Density-matrix conditions for a ring of 8 sites in the Hubbard model

The eight sites have one orbital each, and the eight bonds are 1–2–…–8 and 1–8. The Hamiltonian is H = −t Σ hᵢⱼ + U Σ nᵢ↑nᵢ↓, where hᵢⱼ = Σσ (c†ᵢσ cⱼσ + h.c.) hops along a bond. Here t = 1 and U = 4, so energies are in units of t.

We bound E₀, the lowest energy of this finite lattice model with seven electrons and any spin, by minimizing ⟨H⟩ under conditions that every two-electron density matrix obeys. The dual solutions are verified in interval arithmetic.

Bounds are rounded outwards (lower ones down, upper ones up). Gaps, gains and their percentages come from the printed numbers.

The one-electron levels are ±2, ±1.414 (twice) and 0 (twice), so seven free electrons leave an open shell, with one in the two orbitals at 0. The best determinant found gives E₀ ≤ −4.397 and a Lanczos vector of spin 1/2 over 3920 determinants gives E₀ ≤ −5.597, a correlation energy of 1.200.

Averaged over spin rotations and the 16 permutations of the sites that preserve H, the one- and two-electron density matrices have 100 distinct entries, which fix ⟨H⟩ and are tied by ⟨Σnᵢ⟩ = 7 and ⟨c†c(Σnᵢ − 7)⟩ = 0. Condition D asks for ⟨A†A⟩ ≥ 0 for every combination A of products cc, which gives blocks of 36 singlet and 28 triplet pairs. Alone, it lets all 21 electron pairs take the ground state of two electrons with the one-body terms divided by 6. That energy is at least −0.6198 for a singlet and −0.5691 for a triplet, so E₀ ≥ 21×(−0.6198) = −13.0158. This puts 5.75 electrons in one orbital.

Q does the same for c†c†, and G for c†c less a constant, with 64 charge and 64 spin operators. T1 and T2 ask for ⟨A†A + AA†⟩ ≥ 0 with A made of ccc or of c†cc, in which three-electron terms cancel; T2 has 512 spin-½ and 224 spin-3/2 operators. Symmetry splits the blocks further.

conditions | largest block | seconds | E₀ ≥ | gap/correlation energy
DQ | 12 | 0.05 | −7.642 | 170%
DG | 16 | 0.1 | −6.405 | 67%
DQG | 16 | 0.2 | −6.285 | 57%
DQG + T1 | 42 | 0.5 | −5.975 | 32%
DQG + T2 terms within a bond | 16 | 0.2 | −6.249 | 54%
DQG + T2 terms on any two sites | 44 | 0.3 | −6.143 | 46%
DQG + T1 + T2 | 128 | 3.1 | −5.862 | 22%
DQG at Sᶻ = ½, without the spin average | 32 | 0.4 | −6.079 | 40%

The optima found violate the missing conditions by these lowest eigenvalues, for A with a unit vector of coefficients over distinct products of spin orbitals.

optimum | Q (singlet, triplet) | G (charge, spin) | T1 (spin ½, 3/2) | T2 (spin ½, 3/2)
D | −2.2, −2.2 | −4.0, −14 | −2.5, −2.5 | −14, −14
DQ | imposed | −0.33, −0.43 | −0.11, −0.064 | −0.45, −0.45
DG | −0.048, −0.017 | imposed | −0.088, −0.056 | −0.098, −0.080
DQG | imposed | imposed | −0.068, −0.043 | −0.070, −0.053
DQG + T1 | imposed | imposed | imposed | −0.026, −0.022

A most violated T2 operator at the DQG optimum has 0%, 40% and 60% of its weight on one, two and three sites. Of the 0.423 that T1 and T2 gain together, T1 alone brings 73% and T2 within bonds 9%. Taking one block out of DQG lowers its unrounded bound by 0.349 for D's singlets, 0.277 for G's spin block, 0.109 for Q's singlets, 0.062 for G's charge block and 0.013 for D's triplets, and by under 0.001 for Q's triplets. Some of the uncertified optimal moments compare with the symmetry-averaged trial state's as follows.

moment | DQ | DQG | all five | trial state
⟨n₁↑n₁↓⟩ | 0.024 | 0.052 | 0.066 | 0.075
⟨h₁₂⟩ | 1.052 | 0.992 | 0.997 | 1.000
⟨S₁·S₂⟩ | −0.509 | −0.293 | −0.262 | −0.240
natural occupation 3 | 1.871 | 1.777 | 1.790 | 1.784
natural occupation 4 | 0.500 | 0.568 | 0.552 | 0.572
natural occupation 5 | 0.500 | 0.568 | 0.552 | 0.572

As U varies, the first three rungs give these lower bounds.

U | best determinant | trial spin | E₀ ≤ | DQ | DG | DQG | last gap/correlation energy
−4 | −16.397 | 1/2 | −17.597 | −84.930 | −18.896 | −18.840 | 104%
1 | −8.172 | 1/2 | −8.286 | −8.696 | −8.377 | −8.364 | 68%
2 | −6.733 | 1/2 | −7.168 | −8.193 | −7.478 | −7.430 | 60%
4 | −4.397 | 1/2 | −5.597 | −7.642 | −6.405 | −6.285 | 57%
8 | −2.923 | 1/2 | −4.073 | −7.161 | −5.530 | −5.277 | 105%
16 | −2.232 | 1/2 | −3.064 | −6.827 | −5.032 | −4.675 | 194%